Rydberg blockade on a 12-site fragment of the face-centred cubic lattice, at detuning Δ = 2

Among 12 atoms, the blockaded pairs are 1–2, 1–3, 1–4, 2–3, 2–4, 3–4, 4–6, 4–7, 5–6, 5–7, 6–7, 7–9, 8–9, 8–12, 9–10, 9–12, 10–11, 10–12. No such pair may be doubly excited. In units of half the Rabi frequency, H = −Σ σˣᵢ − Δk on the allowed configurations, where k counts excited atoms and Δ = 2. Bound the lowest energy E₀.

Bounds, including those on Hψ/ψ, ⟨k⟩ and the cliques' levels, are rounded outwards (lower ones down, upper ones up). Widths come from the printed bounds.

Keeping the blockade only inside the cliques {1,2,3,4}, {5,6,7}, {8,9,12}, {10,11} enlarges the space, which can only lower the energy. Each clique is then a superatom whose drive grows as √size, with lowest level −(2 + √(4 + 4×4))/2 > −3.237, −(2 + √(4 + 4×3))/2 = −3 and −(2 + √(4 + 4×2))/2 > −2.733, so E₀ ≥ −3.237 − 2×3 − 2.733 = −11.97.

Off-diagonal elements are ≤ 0, so E₀ ≥ min Hψ/ψ for any ψ > 0 (Barta). The N(k) configurations with k excitations leave at most F(k) atoms free to be excited. Take ψ = 0.85ᵏ. Then Hψ/ψ (last column) is lowest for an excited set that leaves the most free:
k | N | such a set | its free atoms | F | −k/0.85 − 2k − 0.85F ≥
0 | 1 | {} | {1…12} | 12 | −10.2
1 | 12 | {11} | {1…9,12} | 10 | −11.68
2 | 48 | {5,11} | {1,2,3,4,8,9,12} | 7 | −12.31
3 | 74 | {5,8,10} | {1,2,3,4} | 4 | −12.93
4 | 37 | {1,5,8,10} | {} | 0 | −12.71
So this ψ gives E₀ ≥ −12.93. From above, ψ = 1.2ᵏ weights the rows by N×1.44ᵏ ≈ 1, 17.3, 99.5, 221, 159. The unrounded weights give ⟨k⟩ ≥ 3.044, so E₀ ≤ −(2 + 2/1.2)⟨k⟩ ≤ −11.16.

Now let ψ be any function of k. Barta gives E₀ ≥ −12.65 if every ratio r(k) = ψ(k+1)/ψ(k) has F(k)r(k) ≤ 12.65 − 2k − k/r(k−1). Rounding each down:
  r(0) = 12.65/12 → 1.054
  r(1) = (12.65 − 2 − 1/1.054)/10 → 0.97
  r(2) = (12.65 − 4 − 2/0.97)/7 → 0.941
  r(3) = (12.65 − 6 − 3/0.941)/4 → 0.865
and finally 12.65 − 8 − 4/0.865 ≈ 0.026 ≥ 0. This is a tridiagonal eigenproblem with squared off-diagonals (k+1)F(k) = 12, 20, 21, 16. Rayleigh's upper bound replaces F(k) by its mean (k+1)N(k+1)/N(k), giving 12, 2²×48/12 ≈ 16.0, 3²×74/48 ≈ 13.9, 4²×37/74 ≈ 8.00.

Or each excited atom brings its own factor:
atoms | neighbours | factor | true occupation ≈
11 | 11: {10} | 1.48 | 0.69
5 | 5: {6,7} | 1 | 0.39
8 | 8: {9,12} | 1.13 | 0.43
1, 2, 3 | 1: {2,3,4} | 0.81 | 0.22
6 | 6: {4,5,7} | 1 | 0.22
10 | 10: {9,11,12} | 1.2 | 0.12
12 | 12: {8,9,10} | 0.96 | 0.20
7 | 7: {4,5,6,9} | 1 | 0.14
9 | 9: {7,8,10,12} | 0.96 | 0.12
4 | 4: {1,2,3,6,7} | 0.81 | 0.06
Of the 172 configurations, none is worse than the first of these three:
  none excited, all free: −4×0.81 − 3×1 − 1.13 − 2×0.96 − 1.2 − 1.48 ≥ −11.970
  {5} excited, {1,2,3,4,8…12} free: −2 − 1/1 − 4×0.81 − 1.13 − 2×0.96 − 1.2 − 1.48 ≥ −11.970
  {11} excited, {1…9,12} free: −2 − 1/1.48 − 4×0.81 − 3×1 − 1.13 − 2×0.96 ≥ −11.966
So E₀ ≥ −11.970, against −12.93 with one factor.

Barta's and Rayleigh's bounds, each optimized separately, with parameters counted after symmetry and widths relative to the 3.5148 that driving provably gains below −8:
  ψ(k), from the two tridiagonal eigenvalues (4 parameters): [−12.6407, −11.1803], 42%
  a factor per excited atom (10 parameters): [−11.9567, −11.4745], 14%
  × a function of k (13 parameters): [−11.9367, −11.4757], 13%
  × a factor per free atom (19 parameters): [−11.6198, −11.5121], 3.1%
  × second-neighbour pair factors (27 parameters): [−11.5951, −11.5124], 2.4%
  eigenvector (all 172 configurations): [−11.5149, −11.5148]

Eigenvectors also give E₀ ≥ −10.765 at Δ = 1.75 and −12.2901 at 2.25. By concavity in Δ, the ground state's ⟨k⟩ lies between 4(11.5148 − 10.765) = 2.9992 and 4(12.2901 − 11.5148) = 3.1012.